Certifying the spin gap of a 12-site piece of the triangular lattice in the attractive Hubbard model

The sites, with one orbital each, lie on a triangular grid:

 1   2
   3   4   5   6
         7       8   9
      10  11      12

The 16 nearest-neighbour bonds are 1–2–3–4–5–6, 8–9, 10–11, 1–3, 2–4, 4–7, 5–7, 6–8, 7–10, 7–11, 8–12 and 9–12. The Hamiltonian is H = −t Σ hᵢⱼ + U Σ nᵢ↑nᵢ↓, where hᵢⱼ = Σσ (c†ᵢσ cⱼσ + h.c.) hops along a bond. Here t = 1 and U = −4, so energies are in units of t.

For 10 electrons in this finite lattice model, E(S) is the lowest energy with total spin S. Which spin lies lowest, and by how much?

Bounds are rounded outwards (lower ones down, upper ones up). Gaps and percentages come from the rounded numbers.

The one-electron levels are −3.01769, −2.22599, −2.08689, −1.12738, −0.25621, 0.64980, 1 (three times), 1.26514, 1.84057 and 1.95865, so 10 free electrons close a shell below a gap of 0.90601. Site by site, the frontier orbitals are (0.40, 0.05, 0.05, −0.43, −0.05, 0.58, −0.16, 0.20, −0.27, 0.22, 0.22, −0.27) at −0.25621 and (0.64, −0.21, −0.21, −0.30, 0.41, −0.17, 0.20, −0.30, 0.18, −0.12, −0.12, 0.18) at 0.64980. Lieb's theorem for attraction gives a singlet ground state, but not the size of the gap. The table has the first four of the six possible spins.

S | multiplets | free electrons | E(S) ≤ (Lanczos vector)
0 | 169,884 | −17.43 | −28.928
1 | 283,140 | −16.52 | −26.771
2 | 141,570 | −14.39 | −23.043
3 | 30,030 | −11.31 | −17.965

The trial states suggest Δ = E(1) − E(0) ≈ 2.157, but a positive lower bound on Δ needs a lower bound on E(1) above −28.928. We minimize ⟨H⟩ over moments for which ⟨A†B⟩ is a positive semidefinite matrix, and verify the dual solution in interval arithmetic. The sector enters as ⟨A†Z⟩ = 0 for Z = Σnᵢ − 10 and the total Sᶻ − S and S⁺, which annihilate a multiplet's top state. Moments are averaged over the eight permutations of the sites that preserve H. Rung 0 draws A and B from 1, cᵢσ, nᵢ, nᵢ↑nᵢ↓, cᵢ↑cᵢ↓ and the spins Sᵢ, and each later rung adds a family, all together with adjoints, spin-rotated images and i ↔ j.

rung | added | moments | seconds | E(0) ≥ | E(1) ≥ | Δ ≥ | Δ ≤
0 | – | 288 and 525 | 0.2 | −37.429 | −32.523 | −3.595 | 10.658
1 | nᵢ↓cᵢ↑ on the 12 sites | 402 and 753 | 0.4 | −29.808 | −28.137 | 0.791 | 3.037
2 | c†ⱼ↓cᵢ↑cᵢ↓ on the 16 bonds | 911 and 1767 | 3.2 | −29.669 | −27.595 | 1.333 | 2.898
3 | nᵢcⱼ↑ on the 16 bonds | 1705 and 3341 | 18 | −29.158 | −27.180 | 1.748 | 2.387

Rung 1 is the first to prove Δ > 0, and the last bracket is 30% as wide as the expected gap. For the other spins, rung 0 without the condition on S⁺ gives E(S) ≥ −26.395 for all S ≥ 2. So the ground state is a singlet, and these bounds put every other spin at least 1.748 higher. The differences of each rung's two lower bounds, 1.671, 2.074 and 1.978 from rung 1 on, are only estimates. At rung 2, a rotation-invariant mixture with only ⟨S²⟩ ≥ 2 has 911 moments and gives E(1) ≥ −29.669, a loss of 2.074. Keeping Sᶻ = 1 but dropping the condition on S⁺ gives −27.595, with no loss at these digits.

Some uncertified moments at rung 3, beside the symmetry-averaged trial states', are:

moment | S = 0, optimum | S = 0, trial | S = 1, optimum | S = 1, trial
⟨Sᶻ₁⟩ | 0.000 | 0.000 | 0.117 | 0.158
⟨Sᶻ₂⟩ | 0.000 | 0.000 | 0.064 | 0.062
⟨Sᶻ₄⟩ | 0.000 | 0.000 | 0.111 | 0.134
⟨Sᶻ₅⟩ | 0.000 | 0.000 | 0.101 | 0.106
⟨Sᶻ₆⟩ | 0.000 | 0.000 | 0.113 | 0.130
⟨Sᶻ₇⟩ | 0.000 | 0.000 | 0.071 | 0.052
⟨Sᶻ₈⟩ | 0.000 | 0.000 | 0.089 | 0.091
⟨Sᶻ₉⟩ | 0.000 | 0.000 | 0.072 | 0.064
⟨h₁₂⟩ | 0.957 | 1.009 | 0.876 | 0.864
⟨h₂₃⟩ | 1.037 | 1.048 | 1.025 | 1.052
⟨h₂₄⟩ | 0.684 | 0.606 | 0.760 | 0.768
⟨h₄₅⟩ | 0.958 | 1.037 | 0.770 | 0.718
⟨h₄₇⟩ | 0.817 | 0.848 | 0.726 | 0.703
⟨h₅₆⟩ | 0.936 | 0.826 | 0.994 | 0.995
⟨h₅₇⟩ | 0.781 | 0.765 | 0.830 | 0.849
⟨h₆₈⟩ | 0.909 | 0.858 | 0.997 | 1.002
electrons per orbital at −0.25621 | 1.581 | 1.660 | 1.097 | 1.000
electrons per orbital at 0.64980 | 0.303 | 0.233 | 0.731 | 0.980
electrons per orbital at 1.00000 | 0.152 | 0.142 | 0.181 | 0.108
electrons per orbital at 1.26514 | 0.136 | 0.132 | 0.166 | 0.121

For other values of U the first rungs give these lower bounds on Δ.

U | E(0) ≤ | E(1) ≤ | difference | rung 1 | rung 2
−8 | −45.114 | −40.294 | 4.820 | 2.571 | 3.384
−2 | −22.471 | −21.097 | 1.374 | 0.811 | 1.068
1 | −15.429 | −14.694 | 0.735 | 0.586 | 0.650
2 | −13.763 | −13.175 | 0.588 | 0.124 | 0.266
4 | −11.337 | −10.972 | 0.365 | −0.665 | −0.480
8 | −8.870 | −8.701 | 0.169 | −1.299 | −1.126
16 | −7.142 | −7.076 | 0.066 | −1.471 | −1.352